Free energy of the spin-½ Heisenberg ferromagnet in a field on the bilayer square lattice with two types of bond at T = 4

The infinite bilayer square lattice has sites A and B in each cell (x,y). With a bare letter meaning cell 0, the bonds of type 1 are the translates of A–A(1,0), A–A(0,1) and A–B; those of type 2 are the translates of B–B(1,0) and B–B(0,1). Each site has Pauli matrices σ = (X, Y, Z), and H is the sum of −σᵢ·σⱼ over bonds of type 1, −(1/4) σᵢ·σⱼ over bonds of type 2 and −Zᵢ over sites. Bound f = −T ln tr e^(−H/T) per site.

Bounds are rounded outwards (lower ones down, upper ones up). Gaps and their scale Δ come from the printed numbers, and Δ is rounded up.

Cover the lattice with copies of a tile of N sites. The product of their Gibbs states gives Nf ≤ −T ln tr e^(−H_tile/T) + ⟨cut bonds⟩ (Gibbs–Bogoliubov). For a lower bound, put bonds related by H's symmetries in one class, and divide each coupling in the tile by the share of its class that the tiles keep. H is then the mean of that tiling's symmetric images, and as f is concave in H, Nf is at least the scaled tile's free energy.

The tile 1 = A, 2 = B has these levels, with Sᶻ = ΣZᵢ/2.
total spin 0: 3
total spin 1: −1
These are without the field, which adds −2 Sᶻ.
The trace is e^(3/4) + e^(1/4) + e^(−1/4) + e^(−3/4) ≈ 4.6522, and the cut bonds add −0.2069, so f ≤ −3.1781. It lacks a class of bond, and so gives no lower bound.

The tile 1 = A(0,−1), 2 = B(0,−1), 3 = A, 4 = B, repeated by (1,0) and (0,2), has these levels.
total spin 0: −1/4, 27/4
total spin 1: −5/4, 3/4, 15/4
total spin 2: −13/4
These are without the field, which adds −2 Sᶻ.
The trace is e^(29/16) + e^(21/16) + 2e^(13/16) + 3e^(5/16) + e^(1/16) + … ≈ 23.96, and the cut bonds add −0.419, so f ≤ −3.2811. Scaling 1–3, 2–4 by 4 makes the trace e^(11/4) + e^(9/4) + e^(7/4) + 2e^(5/4) + e^(0.83) + … ≈ 49.6647, so f ≥ −3.9053.

The tile 1 = A(0,−1), 2 = B(0,−1), 3 = A, 4 = B, 5 = A(0,1), 6 = B(0,1), repeated by (1,0) and (0,3), has these levels.
total spin 0: the characteristic polynomial has the factor 2E³ − 27E² + 63E + 12, and the levels are −1, −0.177, 3.254, 4, 10.422
total spin 1: −3.252, −2.490, −0.814, −0.170, 2.052, 3.153, 4.292, 6.007, 7.722
total spin 2: (−9 − √73)/4, (1 − √145)/4, −3/2, (−9 + √73)/4, (1 + √145)/4
total spin 3: −11/2
These are without the field, which adds −2 Sᶻ.
With them unrounded, the trace is e^(23/8) + e^(19/8) + e^(2.10) + e^(15/8) + e^(1.69) + … ≈ 123.6, and the cut bonds add −0.620, so f ≤ −3.3147. Scaling 1–3, 2–4, 3–5, 4–6 by 3 makes the trace e^(33/8) + e^(29/8) + e^(25/8) + e^(2.94) + 2e^(21/8) + … ≈ 299.5, so f ≥ −3.8015.

These are the bounds from the tiles found to keep the most squared coupling, with times that leave out that search.
N | bonds kept | f ≥ | f ≤ | time
2 | 1 of 5 | – | −3.1781 | 0.01 s
4 | 4 of 10 | −3.9053 | −3.2811 | 0.02 s
6 | 7 of 15 | −3.8015 | −3.3147 | 0.03 s
8 | 12 of 20 | −3.7026 | −3.3839 | 0.07 s
12 | 20 of 30 | −3.6589 | −3.4158 | 4 s

Now order the sites by y, then x, then letter. Give each a shield, a few earlier sites, and let h be its bonds to earlier sites plus its field. By strong subadditivity, f is at least the mean over sites of ⟨h⟩ − T[S(site and shield) − S(shield)]. Each term alone is at least −T ln λmax(R), where R is e^(−h/T) traced over the site.
A has the earlier neighbours A(−1,0), A(0,−1), and R has eigenvalues 2.063, 2.266, 2.511, 2.767. Its shield then grows by A(1,−1), B(−1,0), B(0,−1).
B has the earlier neighbours A, B(−1,0), B(0,−1), and R has eigenvalues 2.097, 2.109, 2.118, 2.134, 2.299, 2.347, 2.406, 2.506. Its shield then grows by B(1,−1), A(1,−1).
So −2 ln(2.767 × 2.506) gives f ≥ −3.88. The Markov entropy decomposition instead minimizes that mean over density matrices that agree wherever their images under H's symmetries overlap, with shields grown to k sites. Its gap to the best tiling's f ≤ −3.4158 is given relative to Δ = 0.792, the most that the best lower bound lets f lie below −T ln 2.
k | unknown averages | f ≥ | gap/Δ | time
2 | 35 | −3.6461 | 29% | 0.1 s
3 | 50 | −3.5951 | 23% | 0.1 s
4 | 244 | −3.5706 | 20% | 0.6 s
5 | 882 | −3.5645 | 19% | 4 s

These are some uncertified averages in the density matrices that attain those bounds.
average | k = 2 | k = 3 | k = 5
⟨XX⟩ on A, A(1,0) | 0.181 | 0.146 | 0.140
⟨ZZ⟩ on A, A(1,0) | 0.408 | 0.432 | 0.446
⟨XX⟩ on A, B | 0.161 | 0.155 | 0.144
⟨ZZ⟩ on A, B | 0.333 | 0.349 | 0.360
⟨XX⟩ on B, B(1,0) | 0.129 | 0.127 | 0.058
⟨ZZ⟩ on B, B(1,0) | 0.253 | 0.258 | 0.229
⟨Z⟩ on A | 0.534 | 0.582 | 0.601
⟨Z⟩ on B | 0.406 | 0.418 | 0.432
⟨ZZ⟩ on A, A(1,−1) | 0.450 | 0.396 | 0.411

With translations as the only lattice symmetry, k = 4 gives −3.5781. For comparison, the high-temperature series −T ln 2 − (91/32)T⁻¹ − (15/64)T⁻² − (2411/3072)T⁻³ is no bound. It is set beside the bounds on f here.
T | k = 4 ≥ | tiles ≤ | series
16 | −11.271 | −11.229 | −11.269
8 | −5.918 | −5.835 | −5.906
4 | −3.571 | −3.415 | −3.510
2 | −2.879 | −2.754 | −2.965
1 | −2.764 | −2.730 | −4.556